# Superexchange as a rigorous lower bound: 5 electrons in 4 orbitals of the radical C[SiH2][N]Cl with its N–Cl bond stretched to 2.10 Å

The radical CH₅ClNSi (SMILES C[SiH2][N]Cl), with its N–Cl bond stretched from 1.63 to 2.10 Å. We keep 5 electrons in 4 atom-centred combinations of ROHF/6-31G* orbitals of the doublet, and freeze the other 44. They are 1 = p(N→Cl), 2 = p(Cl→N), 3 = p(Cl), 4 = p(N). Only the Coulomb integrals (pp|qq) and the larger exchange integrals (pq|pq) are kept, and the mean field of the others is included in h.

H = Σ h_pq E_pq + ½ Σ (pq|rs) (E_pq E_rs − δ_qr E_ps), where E_pq = a†_p↑ a_q↑ + a†_p↓ a_q↓. It is defined by these rounded integrals, in millihartree, with h_pq = h_qp and (pq|rs) = (qp|rs) = (rs|pq). Any others are zero.
h11 = −2013, h22 = −2093, h33 = −1977, h44 = −1837, h12 = −165, h13 = −1, h14 = 1, h23 = −2
(11|11) = 762, (11|22) = 328, (11|33) = 260, (11|44) = 624, (22|22) = 565, (22|33) = 479, (22|44) = 277, (33|33) = 530, (33|44) = 231, (44|44) = 651
(14|14) = 38, (23|23) = 33

Proved bounds are rounded outwards, and the gaps between them come from the printed numbers. Means, estimates and other approximate numbers below are rounded one at a time, so a list of them can miss its exact total in the last digit, and one that shows as zero may just be small. The bounds and gains that are used to compare choices come from unrounded coefficients, so a proof with rounded ones can differ from them. Choices that are combined are tuned again together, so their gains do not simply add.

The aim is to bound the lowest energy E of 5 electrons from below, starting from the limit of weak hopping. Write n_p = E_pp, T_pq = E_pq + E_qp and S_p for the spin in orbital p, with numbers in place of subscripts, as in T12.

## Charges, spins and hops

An exchange integral K = (pq|pq) contributes −2K S_p·S_q − ½ K n_p n_q, and also moves a pair between the occupations (n_p, n_q) = (2, 0) and (0, 2) with the amplitude K. Adding K to the energy of each of those two makes that pair hopping a square. Dropping these squares leaves
H ≥ D − 165 T12 − T13 + T14 − 2 T23 − 76 S1·S4 − 66 S2·S3,
where D depends only on the occupations. It is Σ h_pp n_p, plus (pp|pp) for each doubly occupied orbital, plus ((pp|qq) − ½ K) n_p n_q for each p < q, less K where they hold (2, 0) or (0, 2).

Writing the occupations of orbitals 1 to 4 in a row, D is lowest for 1121, where it is −6250. If the hops t T_pq between two singly occupied orbitals lead to occupations that are higher by Δ and Δ′, second-order perturbation theory lowers their singlet by J ≈ 2t²/Δ + 2t²/Δ′. That is Anderson's superexchange, which is an estimate and not a bound.

| hop | t | rise in D | estimated J |
| --- | --- | --- | --- |
| T12 | −165 | 404 (to 2021), 234 (to 0221) | 367.5 |
| T13 | −1 | 435.5 (to 2111) | none |
| T14 | 1 | 52 (to 2120), 75 (to 0122) | 0.1 |
| T23 | −2 | 33 (to 1211) | none |

## A trial state

H is small enough to diagonalize numerically, so we use the ground state to choose the total spin and up to six ways to pair the spins. Start from a spin state Φ with the occupations 1121, creating the electrons in the order of their orbitals. A bracket [pq] means that the spins of p and q are ↑↓ − ↓↑, and any other lone spin is up. Then mix in the hops, with amplitudes that are tuned between 0 and twice the estimate −t/Δ, and rounded:
Φ = 5[12] − [14]
X = 0.34 E12 + 0.5 E21 − 0.01 E14 + 0.01 E23
ψ = (1 + X + X²/2) Φ
Summing exactly over its determinants gives, for the main couplings and hops,
⟨S1·S2⟩ ≈ −0.52, ⟨S1·S4⟩ ≈ 0.08
⟨T12⟩ ≈ 1.76
The hops contribute −289.7 to its energy and the rest of H −6171.0, both rounded up, so E ≤ −6460.7.

## Completing the square on each hop

When orbitals p and q hold two electrons, T_pq connects only their singlet |s⟩ to |20⟩ and |02⟩, each with the amplitude √2. For any α, α′ > 0 take the vectors x = α|20⟩ + √2 t|s⟩ and y = α′|02⟩ + √2 t|s⟩. The nonnegative operator xx†/α + yy†/α′ is then that part of t T_pq, plus α|20⟩⟨20| + α′|02⟩⟨02| + J|s⟩⟨s|. When they hold one or three electrons, T_pq has the eigenvalues ±1, so t T_pq + |t| ≥ 0. Altogether,
t T_pq ≥ −F(n_p, n_q) − J |s⟩⟨s|, with J = 2t²/α + 2t²/α′,
where F(2, 0) = α, F(0, 2) = α′, F = |t| when n_p + n_q is odd, and F = 0 otherwise. On singly occupied orbitals |s⟩⟨s| = ¼ − S_p·S_q.

A larger α gives a smaller J, but it is taken from the energy of the ionic occupations, which mustn't sink below the rest. So α can be about Δ, less |t| for each other hop that the transfer leaves with an odd number of electrons, plus the spin energy that the transfer destroys. Occupations with two transfers limit the sum of two α, and at a fixed sum, Σ t²/α is least with each α in proportion to |t|. These values were tuned numerically, and each J is rounded up. To allow for rounding, the tuning for a proof keeps 1.5 millihartree to spare on all the occupations but those of Φ.

| hop | Σ of the sizes of the other hops at its ends | α | α′ | J |
| --- | --- | --- | --- | --- |
| T12 | 4 | 654 | 332 | 247.3 |
| T13 | 168 | 1.4 | 1.3 | 3 |
| T14 | 166 | 83 | 0.8 | 2.6 |
| T23 | 166 | 2.8 | 0.1 | 82.9 |

A hop that has an odd number of electrons in 1121 itself would lose a whole |t| there. But its two values of F need only have a product of at least t², so move most of the cost to the other side:
T13: F(2, 1) = 271 and F(1, 2) = 0.1
T23: F(2, 1) = 2.8 and F(1, 2) = 1.5

Now H is at least D − Σ F plus spin terms. These are −J/4 for each hop whose orbitals are both singly occupied, and the Heisenberg model
247.3 S1·S2 + 3 S1·S3 − 73.4 S1·S4 + 16.9 S2·S3

## Bounding the spins

In 1121 only orbitals 1, 2 and 4 have spins, so concentrate on the couplings among those, and bound each of the others by itself. Each S_p·S_q lies between −¾ and ¼, which gives about −203.8. But a spin can't satisfy all its couplings at once, so split the model into clusters and bound each whole. Three spins with the couplings a, b and c have their lowest doublet at −(a + b + c)/4 − ½ √(a² + b² + c² − ab − bc − ca), because adding (a + b + c)/4 leaves an operator whose square is constant on doublets.

- 247.3 S1·S2 − 73.4 S1·S4 has a, b, c = 247.3, −73.4, 0, so the lowest doublet is near −189.0 and the state with all spins up near 43.5. It is at least −189.

With −J/4 for each hop between lone spins, summed and rounded down, the spin terms in 1121 are at least −189 − 62.5 = −251.5.

## Checking the occupations

An empty or doubly occupied orbital has no spin, so it drops out of its clusters, and what is left of each is bounded in the same way, rounding down. What remains is a classical problem: to find the lowest total among the 16 ways to occupy the orbitals. The closest contenders are these.

| occupations | D − D(1121) | Σ F | spin terms, at least | total |
| --- | --- | --- | --- | --- |
| 1121 | 0 | 1.6 | −251.5 | −253.1 |
| 0212 | 86 | 336.6 | 0 | −250.6 |
| 2210 | 107 | 356.8 | 0 | −249.8 |
| 2021 | 404 | 655.1 | 0 | −251.1 |

The other 12 have totals of at least −197.5. Hence E ≥ −6250 − 253.1 = −6503.1.

The lower bound is at most 42.4 below the upper bound. Evaluating each nonnegative part in ψ shows where that slack lies.

| part | slack |
| --- | --- |
| the squares for T12 | 7.2 |
| the squares for the weaker hops | 1.9 |
| the squares for pair hopping | 3.0 |
| the bounds on the spin terms | 0.2 |
| occupations whose total isn't the lowest | 30.0 |
| rounding of the total and of the rows above | 0.1 |

## Letting α depend on the other orbitals

A transfer can cost much less once other electrons have moved, and a single α has to respect the cheapest case. The least rise in D for each of the main hops between lone spins, first from 1121 and then from any occupations with one electron at each of its ends, is: T12, 234 and −334.5; T14, 52 and 52.

The other orbitals' occupations commute with T_pq, so its squares may depend on them. When they differ from those in 1121, use other values β and β′ in place of α and α′. The singlet then costs 2t²/β + 2t²/β′, and any excess over J, rounded up, becomes F(1, 1).

With everything optimized again and nothing rounded, the bound would be about −6502.0 without any β. From there, using β for one hop would gain (computed, not proved): T12, 37.7; T14, 0.5. Doing it for all of these would gain 37.7. A hop can help with others though not alone, so start from all of them, and leave out each in turn, smallest gain first, if nine tenths of that total remains. Do it for T12.

| hop | α | α′ | J | β, β′ and F(1, 1) |
| --- | --- | --- | --- | --- |
| T12 | 616 | 446 | 210.5 | 330, 193, 236.7 |
| T13 | 11 | 0.1 | 20.2 | none |
| T14 | 74 | 59 | 0.1 | none |
| T23 | 2.8 | 0.1 | 82.9 | none |

T13: F(2, 1) = 200 and F(1, 2) = 0.1
T23: F(2, 1) = 45 and F(1, 2) = 0.1

The clusters become
- 210.5 S1·S2 − 75.9 S1·S4 has a, b, c = 210.5, −75.9, 0, so the lowest doublet is near −162.1 and the state with all spins up near 33.7. It is at least −162.2.

With −J/4 for each hop between lone spins, summed and rounded down, the spin terms in 1121 are at least −162.2 − 52.7 = −214.9.

| occupations | D − D(1121) | Σ F | spin terms, at least | total |
| --- | --- | --- | --- | --- |
| 1121 | 0 | 0.2 | −214.9 | −215.1 |
| 1211 | 33 | 210 | −39.3 | −216.3 |
| 2120 | 52 | 239.1 | 0 | −187.1 |
| 0212 | 86 | 298 | 0 | −212 |
| 2210 | 107 | 319 | 0 | −212 |
| 0221 | 234 | 447.1 | 0 | −213.1 |
| 2021 | 404 | 617.1 | 0 | −213.1 |

The other 9 have totals of at least −149.2. Hence E ≥ −6250 − 216.3 = −6466.3.

The lower bound is at most 5.6 below the upper bound. Evaluating each nonnegative part in ψ shows where that slack lies.

| part | slack |
| --- | --- |
| the squares for T12 | 0.2 |
| the squares for the weaker hops | 0.5 |
| the squares for pair hopping | 3.0 |
| the bounds on the spin terms | 0.1 |
| occupations whose total isn't the lowest | 1.8 |

## Result

So −6466.3 ≤ E ≤ −6460.7 is proved for this Hamiltonian. The window is 5.6 millihartree wide. Diagonalizing in floating point gives E ≈ −6460.9, which isn't part of the proof.

# The same method for 5 electrons in 4 orbitals of the radical C[SiH2][N]Cl with its N–Cl bond stretched to 2.80 Å

The radical CH₅ClNSi (SMILES C[SiH2][N]Cl), with its N–Cl bond stretched from 1.63 to 2.80 Å. We keep 5 electrons in 4 atom-centred combinations of ROHF/6-31G* orbitals of the doublet, and freeze the other 44. They are 1 = p(N→Cl), 2 = p(Cl→N), 3 = p(Cl), 4 = p(N). Only the Coulomb integrals (pp|qq) and the larger exchange integrals (pq|pq) are kept, and the mean field of the others is included in h.

H = Σ h_pq E_pq + ½ Σ (pq|rs) (E_pq E_rs − δ_qr E_ps), where E_pq = a†_p↑ a_q↑ + a†_p↓ a_q↓. It is defined by these rounded integrals, in millihartree, with h_pq = h_qp and (pq|rs) = (qp|rs) = (rs|pq). Any others are zero.
h11 = −1653, h22 = −1855, h33 = −1847, h44 = −1609, h12 = −66, h14 = 1, h23 = −1
(11|11) = 701, (11|22) = 227, (11|33) = 192, (11|44) = 615, (22|22) = 502, (22|33) = 454, (22|44) = 205, (33|33) = 523, (33|44) = 178, (44|44) = 671
(14|14) = 35, (23|23) = 29

The aim is to bound the lowest energy E of 5 electrons from below, starting from the limit of weak hopping.

## Charges, spins and hops

An exchange integral K = (pq|pq) contributes −2K S_p·S_q − ½ K n_p n_q, and also moves a pair between the occupations (n_p, n_q) = (2, 0) and (0, 2) with the amplitude K. Adding K to the energy of each of those two makes that pair hopping a square. Dropping these squares leaves
H ≥ D − 66 T12 + T14 − T23 − 70 S1·S4 − 58 S2·S3,
where D depends only on the occupations. It is Σ h_pp n_p, plus (pp|pp) for each doubly occupied orbital, plus ((pp|qq) − ½ K) n_p n_q for each p < q, less K where they hold (2, 0) or (0, 2).

Writing the occupations of orbitals 1 to 4 in a row, D is lowest for 1121, where it is −5639.5.

| hop | t | rise in D | estimated J |
| --- | --- | --- | --- |
| T12 | −66 | 544.5 (to 2021), 175.5 (to 0221) | 65.6 |
| T14 | 1 | 74.5 (to 2120), 32.5 (to 0122) | 0.1 |
| T23 | −1 | 33 (to 1211) | none |

## A trial state

H is small enough to diagonalize numerically, so we use the ground state to choose the total spin and up to six ways to pair the spins. Start from a spin state Φ with the occupations 1121, creating the electrons in the order of their orbitals. A bracket [pq] means that the spins of p and q are ↑↓ − ↓↑, and any other lone spin is up. Then mix in the hops, with amplitudes that are tuned between 0 and twice the estimate −t/Δ, and rounded:
Φ = 10[12] − 3[14]
X = 0.11 E12 + 0.3 E21 − 0.01 E14 − 0.01 E41 + 0.01 E23
ψ = (1 + X + X²/2) Φ
Summing exactly over its determinants gives, for the main couplings and hops,
⟨S1·S2⟩ ≈ −0.58, ⟨S1·S4⟩ ≈ 0.16
⟨T12⟩ ≈ 1.22
The hops contribute −80.48 to its energy and the rest of H −5619.28, both rounded up, so E ≤ −5699.7.

## Completing the square on each hop

These values were tuned numerically, and each J is rounded up.

| hop | Σ of the sizes of the other hops at its ends | α | α′ | J |
| --- | --- | --- | --- | --- |
| T12 | 2 | 627 | 139 | 76.6 |
| T14 | 66 | 73 | 0.6 | 3.4 |
| T23 | 66 | 1.4 | 0.1 | 21.5 |

A hop that has an odd number of electrons in 1121 itself would lose a whole |t| there. But its two values of F need only have a product of at least t², so move most of the cost to the other side:
T23: F(2, 1) = 1.5 and F(1, 2) = 0.7

Now H is at least D − Σ F plus spin terms. These are −J/4 for each hop whose orbitals are both singly occupied, and the Heisenberg model
76.6 S1·S2 − 66.6 S1·S4 − 36.5 S2·S3

## Bounding the spins

In 1121 only orbitals 1, 2 and 4 have spins, so concentrate on the couplings among those, and bound each of the others by itself. Each S_p·S_q lies between −¾ and ¼, which gives about −74.1. But a spin can't satisfy all its couplings at once, so split the model into clusters and bound each whole.

- 76.6 S1·S2 − 66.6 S1·S4 has a, b, c = 76.6, −66.6, 0, so the lowest doublet is near −64.6 and the state with all spins up near 2.5. It is at least −64.6.

With −J/4 for each hop between lone spins, summed and rounded down, the spin terms in 1121 are at least −64.6 − 20 = −84.6.

## Checking the occupations

What remains is a classical problem: to find the lowest total among the 16 ways to occupy the orbitals. The closest contenders are these.

| occupations | D − D(1121) | Σ F | spin terms, at least | total |
| --- | --- | --- | --- | --- |
| 1121 | 0 | 0.7 | −84.6 | −85.3 |
| 1211 | 33 | 67.5 | −17.6 | −52.1 |
| 0212 | 57.5 | 141.1 | 0 | −83.6 |
| 2120 | 74.5 | 139.7 | 0 | −65.2 |
| 2021 | 544.5 | 628.1 | 0 | −83.6 |

The other 11 have totals of at least −34.8. Hence E ≥ −5639.5 − 85.3 = −5724.8.

The lower bound is at most 25.1 below the upper bound.

| part | slack |
| --- | --- |
| the squares for T12 | 8.3 |
| the squares for the weaker hops | 0.9 |
| the squares for pair hopping | 0.5 |
| the bounds on the spin terms | 0.2 |
| occupations whose total isn't the lowest | 15.2 |

## Letting α depend on the other orbitals

The least rise in D for each of the main hops between lone spins, first from 1121 and then from any occupations with one electron at each of its ends, is: T12, 175.5 and −499.5; T14, 32.5 and 24.5.

The other orbitals' occupations commute with T_pq, so its squares may depend on them. When they differ from those in 1121, use other values β and β′ in place of α and α′.

With everything optimized again and nothing rounded, the bound would be about −5724.2 without any β. From there, using β for one hop would gain (computed, not proved): T12, 23.6; T14, 0.3. Doing it for all of these would gain 23.6. A hop can help with others though not alone, so start from all of them, and leave out each in turn, smallest gain first, if nine tenths of that total remains. Do it for T12.

| hop | α | α′ | J | β, β′ and F(1, 1) |
| --- | --- | --- | --- | --- |
| T12 | 603 | 234 | 51.7 | 132, 81, 121.9 |
| T14 | 63 | 26 | 0.2 | none |
| T23 | 1.4 | 0.1 | 21.5 | none |

T23: F(2, 1) = 9.2 and F(1, 2) = 0.2

The clusters become
- 51.7 S1·S2 − 69.8 S1·S4 has a, b, c = 51.7, −69.8, 0, so the lowest doublet is near −48.3 and the state with all spins up near −4.5. It is at least −48.3.

With −J/4 for each hop between lone spins, summed and rounded down, the spin terms in 1121 are at least −48.3 − 13 = −61.3.

| occupations | D − D(1121) | Σ F | spin terms, at least | total |
| --- | --- | --- | --- | --- |
| 1121 | 0 | 0.2 | −61.3 | −61.5 |
| 0122 | 32.5 | 92.2 | 0 | −59.7 |
| 1211 | 33 | 75.2 | −17.6 | −59.8 |
| 0212 | 57.5 | 116.2 | 0 | −58.7 |
| 2120 | 74.5 | 129.2 | 0 | −54.7 |
| 0221 | 175.5 | 235 | 0 | −59.5 |
| 2021 | 544.5 | 604.1 | 0 | −59.6 |

The other 9 have totals of at least 43.3. Hence E ≥ −5639.5 − 61.5 = −5701.

The lower bound is at most 1.3 below the upper bound.

| part | slack |
| --- | --- |
| the squares for T12 | 0.1 |
| the squares for the weaker hops | 0.3 |
| the squares for pair hopping | 0.5 |
| the bounds on the spin terms | 0.1 |
| occupations whose total isn't the lowest | 0.3 |

## Result

So −5701.0 ≤ E ≤ −5699.7 is proved for this Hamiltonian. The window is 1.3 millihartree wide. Diagonalizing in floating point gives E ≈ −5699.9, which isn't part of the proof.